Three lower bounds compared for a quadratic-plus-quartic potential on the line

(a) A particle on the line has H = −d²/dx² + V with V = x⁴/2 + x²/2 (ħ²/2m = 1). E₀ is its lowest energy. Bound E₀ by a solvable potential, by a factorization and by Temple's inequality.
(b) E₀ is its lowest energy among odd states. The rest is as in (a).

Bounds are rounded outwards (lower ones down, upper ones up), and energy variances are rounded up. Gaps, percentages and ratios of misses come from the rounded numbers as printed.

(a) The ground state has no node, so work among even states. By symmetry all formulas are written for x > 0.

The harmonic potential V₀ = x² has levels eₙ = 4n + 1. Since
  V − V₀ + 1/8 = x⁴/2 − x²/2 + 1/8 = (1/2)(x² − 1/2)² ≥ 0
min–max gives E₀ ≥ 1 − 1/8 = 7/8.

For real W(x), integrating ‖ψ′ + Wψ‖² by parts gives H = A†A + U, with A = d/dx + W and U = V + W′ − W² (W(0) = 0 leaves no boundary term). As A†A ≥ 0, E₀ ≥ inf U, and a number lies under U if the difference can be written with no negative term. With W = bx² + ax, U = (1/2 − b²)x⁴ − 2abx³ + (1/2 − a²)x² + 2bx + a, and inf U is largest near a = 0.981 and b = 0.199. For W = 17x²/80 + 39x/40,
  W′ = 17x/40 + 39/40 and W² = 289x⁴/6400 + 663x³/1600 + 1521x²/1600
  U = 2911x⁴/6400 − 663x³/1600 − 721x²/1600 + 17x/40 + 39/40
  U − 39/40 = x(x − 1)²(2911x/6400 + 36303/97280) + (11881/97280)x(x − 71/109)² ≥ 0
so E₀ ≥ 39/40 = 0.975.

Let E₁ be the next level in this sector. The harmonic potential V₀ = 9x²/4 has levels eₙ = (3/2)(4n + 1). Since
  V − V₀ + 49/32 = x⁴/2 − 7x²/4 + 49/32 = (1/2)(x² − 7/4)² ≥ 0
min–max gives E₁ ≥ 15/2 − 49/32 = 191/32 > 17/3. If E₁ ≥ ρ, then (H − E₀)(H − ρ) ≥ 0, so a state of mean energy η < ρ and variance σ² gives Temple's bounds η − σ²/(ρ − η) ≤ E₀ ≤ η.

For ψ = φ = e^(−5x²/8), (H − 5/4)ψ = (x⁴/2 − 17x²/16)φ. Averaging over the normalized φ², ⟨xⁿ⁺²⟩/⟨xⁿ⟩ = 2(n + 1)/5, so ⟨x²⟩ = 2/5, ⟨x⁴⟩ = 12/25, ⟨x⁶⟩ = 24/25 and ⟨x⁸⟩ = 336/125. Then
  (ψ, (H − 5/4)ψ) = ⟨x⁴/2 − 17x²/16⟩ = 6/25 − 17/40 = −37/200
  ‖(H − 5/4)ψ‖² = ⟨x⁸/4 − 17x⁶/16 + 289x⁴/256⟩ = 84/125 − 51/50 + 867/1600 = 1551/8000
so η = 5/4 − 37/200 = 213/200 and σ² = 1551/8000 − (37/200)² < 0.16. Thus E₀ ≥ 213/200 − 0.16/(17/3 − 213/200) > 1.030.

So 1.030 ≤ E₀ ≤ 1.065, a gap of 3.3% of the zero-point energy. Numerically (uncertified) E₀ ≈ 1.0542. On the same scale the lower bounds 0.875, 0.975 and 1.030 miss it by 17%, 7.5% and 2.3%, and the upper by 1.0%. Here Temple's inequality comes 0.0792/0.0242 ≈ 3.3 times closer than the factorization.

(b) Writing ψ = xf(|x|) makes f a radial function in 3 dimensions, with ∇²f = f″ + 2f′/x and weight x². Below, x stands for |x|.

The harmonic potential V₀ = 16x²/9 has levels eₙ = (4/3)(4n + 3). Since
  V − V₀ + 5/6 = x⁴/2 − 23x²/18 + 5/6 = (1/2)(x² − 23/18)² + 11/648 ≥ 0
min–max gives E₀ ≥ 4 − 5/6 = 19/6.

For real W(x), integrating ‖f′ + Wf‖² by parts gives H = A†A + U, with A = d/dx + W and U = V + div W − W², where div W = W′ + 2W/x (it is enough to treat f that vanish near x = 0). With W = kx² + bx + a, U = (1/2 − k²)x⁴ − 2bkx³ + (−2ak − b² + 1/2)x² + (4k − 2ab)x + 3b − a² + 2a/x, and inf U is largest near a = 0.120, b = 0.807 and k = 0.430. For W = 2x²/5 + 17x/20 + 1/10,
  div W = 8x/5 + 51/20 + 1/(5x) and W² = 4x⁴/25 + 17x³/25 + 321x²/400 + 17x/100 + 1/100
  U = 17x⁴/50 − 17x³/25 − 121x²/400 + 143x/100 + 127/50 + 1/(5x)
  x(U − 1757/500) = 17x⁵/50 − 17x⁴/25 − 121x³/400 + 143x²/100 − 487x/500 + 1/5 = (x − 1/2)²[(x − 5/4)²(17x/50 + 3911/8000) + (169/8000)(x − 45/52)²] + (1/128)(x − 199/250)² + 2/15625 ≥ 0
so E₀ ≥ 1757/500 = 3.514.

The harmonic potential V₀ = 9x²/4 has levels eₙ = (3/2)(4n + 3). Since
  V − V₀ + 49/32 = x⁴/2 − 7x²/4 + 49/32 = (1/2)(x² − 7/4)² ≥ 0
min–max gives E₁ ≥ 21/2 − 49/32 = 287/32 > 26/3.

For f = φ = e^(−3x²/4), (H − 9/2)f = (x⁴/2 − 7x²/4)φ. Averaging over the normalized φ², ⟨xⁿ⁺²⟩/⟨xⁿ⟩ = (n + 3)/3, so ⟨x²⟩ = 1, ⟨x⁴⟩ = 5/3, ⟨x⁶⟩ = 35/9 and ⟨x⁸⟩ = 35/3. Then
  (f, (H − 9/2)f) = ⟨x⁴/2 − 7x²/4⟩ = 5/6 − 7/4 = −11/12
  ‖(H − 9/2)f‖² = ⟨x⁸/4 − 7x⁶/4 + 49x⁴/16⟩ = 35/12 − 245/36 + 245/48 = 175/144
so η = 9/2 − 11/12 = 43/12 and σ² = 175/144 − (11/12)² = 3/8. Thus E₀ ≥ 43/12 − (3/8)/(26/3 − 43/12) = 2569/732 > 3.509.

So 3.514 ≤ E₀ ≤ 3.584, a gap of 2.0% of the height above the bottom of the well. Numerically (uncertified) E₀ ≈ 3.5571. On the same scale the lower bounds 3.166, 3.514 and 3.509 miss it by 11%, 1.2% and 1.4%, and the upper by 0.76%. Here the factorization comes 0.0481/0.0431 ≈ 1.1 times closer than Temple's inequality.